Spin-polarized electrons in the n = 2 Landau level at ν = 2/3 with finite-thickness Coulomb repulsion: bounds in the thermodynamic limit

Spin-polarized electrons are restricted to the n = 2 Landau level of the infinite plane, at filling ν = 2/3. In units of the magnetic length ℓ and e²/ℓ, the potential's Fourier transform is 2πf(q)/q with f = (8 + 18 q + 12 q²)/[8(1 + 2 q)³], the level's form factor is F(q) exp(−q²/4) with F = 1 − q² + (1/8) q⁴, and a uniform background cancels the q = 0 term. Bound e, the least energy per particle of a translation-invariant state.

Bounds are rounded outwards (lower ones down, upper ones up). Gaps come from the printed numbers.

A full level has the exchange energy −X, with X = ½∫ f F² exp(−q²/2) dq ≈ 0.141190 (rounded up), and uniform Hartree–Fock has e₀ = −νX ≈ −0.09413. Fourier components b_G of the local filling add Σ b_G² U(G)/(2ν), where U is the direct minus the exchange potential. These periodic states (the crystals are triangular), averaged over translations, bound e from above. Each shows its first shells with |b_G| > 0.002, with U at the unrounded G, and r collects the other shells and the rounding.
Stripes of wave number 1, G ≈ 1.00, 2.00, 4.00: e₀ + (3/4)·[2·0.276²·(−0.256) + 2·0.138²·(−0.230) + 2·0.069²·(−0.193) + r] ≤ −0.132, with r ≈ −0.002.
Hole crystal, G ≈ 1.56, 2.69, 3.11: e₀ + (3/4)·[6·0.182²·(−0.236) + 6·0.055²·(−0.221) + 6·0.029²·(−0.212) + r] ≤ −0.133, with r ≈ 5×10⁻⁵.
Two-hole bubbles, G ≈ 1.10, 1.90, 2.20: e₀ + (3/4)·[6·0.172²·(−0.255) + 6·0.013²·(−0.231) + 6·0.021²·(−0.229) + r] ≤ −0.13512, with r ≈ −0.00856.
Three-hole bubbles, G ≈ 0.90, 1.56, 1.80: e₀ + (3/4)·[6·0.170²·(−0.249) + 6·0.006²·(−0.236) + 6·0.027²·(−0.232) + r] ≤ −0.13421, with r ≈ −0.0092.

The pair projector on relative angular momentum m has the Fourier transform 4π L_m(q²) exp(−q²/2), with Laguerre's L_m. A positive-definite interaction costs at least its Hartree energy less its self-energy, which for that projector is ν − (−1)^m per particle. Pairs with even m don't occur, so their energies can be changed freely, and the others can be lowered. So add any pair energies w_m with w_m ≤ 0 for odd m and P(q) = f F² + 2q Σ w_m L_m(q²) ≥ 0 for q ≥ 0. As hole pairs can't be negative, the number of pairs per particle at each odd m is also at least 2(2ν − 1)/ν = 1. Then e ≥ −X − (1/3) Σ_even w_m + (2/3) Σ_odd w_m.
With w₀, …, w₆ = −0.0053, 0, −0.0027, −0.0016, −0.0037, −0.001, 0, Σ w_m L_m(x) = −0.0143 + 0.03 x − 0.0397 x²/2! + 0.0264 x³/3! − 0.0087 x⁴/4! + 0.001 x⁵/5!, at x = q². An exact root count shows P ≥ 0, with local minima of 1.9×10⁻⁵ at q ≈ 1.09, 0.0016 at q ≈ 2.47 and 0.18 at q ≈ 3.66. So e ≥ −0.14119 + (−1/3)·(−0.0117) + (2/3)·(−0.0026) ≥ −0.13903.

The table gives the best such bound, with w_m to six places, as more m are used, so its rows are separate certificates that can beat the more coarsely rounded working above. It also describes the dual optimum (uncertified): the rings where P = 0, which carry all its structure factor, and its pairs per particle in each channel, which would be 4/3 without correlations.
m ≤ | e ≥ | gap | first rings, q | pairs, m = 1, 3, … | time
0 | −0.14119 | 15% | – | – | 20 ms
2 | −0.14119 | 15% | – | – | 60 ms
4 | −0.14119 | 15% | – | – | 60 ms
6 | −0.13895 | 9.3% | 1.09, 2.48, 3.78 | 1.34, 1.00, 1.00 | 0.2 s
8 | −0.13872 | 8.8% | 1.10, 2.38, 3.46 | 1.32, 1.00, 1.00, 1.26 | 60 ms
12 | −0.13872 | 8.8% | 1.10, 2.38, 3.45 | 1.32, 1.00, 1.00, 1.29 | 0.2 s
20 | −0.13872 | 8.8% | 1.10, 2.36, 3.37 | 1.32, 1.00, 1.00, 1.34 | 0.4 s
32 | −0.13870 | 8.7% | 1.10, 2.35, 3.17 | 1.32, 1.00, 1.00, 1.38 | 0.5 s
So −0.13870 ≤ e ≤ −0.13512, with the lower bound from the row m ≤ 32, whose own certificate isn't printed. Gaps are shares of e₀ − (−0.13512) = 0.04099, and include the trial state's error.

Other fillings, with m ≤ 20:
ν | e ≥ | e ≤ | best state tried
1/6 | −0.13189 | −0.12589 | electron crystal
1/4 | −0.13432 | −0.12716 | two-electron bubbles
1/3 | −0.13624 | −0.12906 | two-electron bubbles
2/5 | −0.13746 | −0.12973 | three-electron bubbles
1/2 | −0.13831 | −0.13090 | three-electron bubbles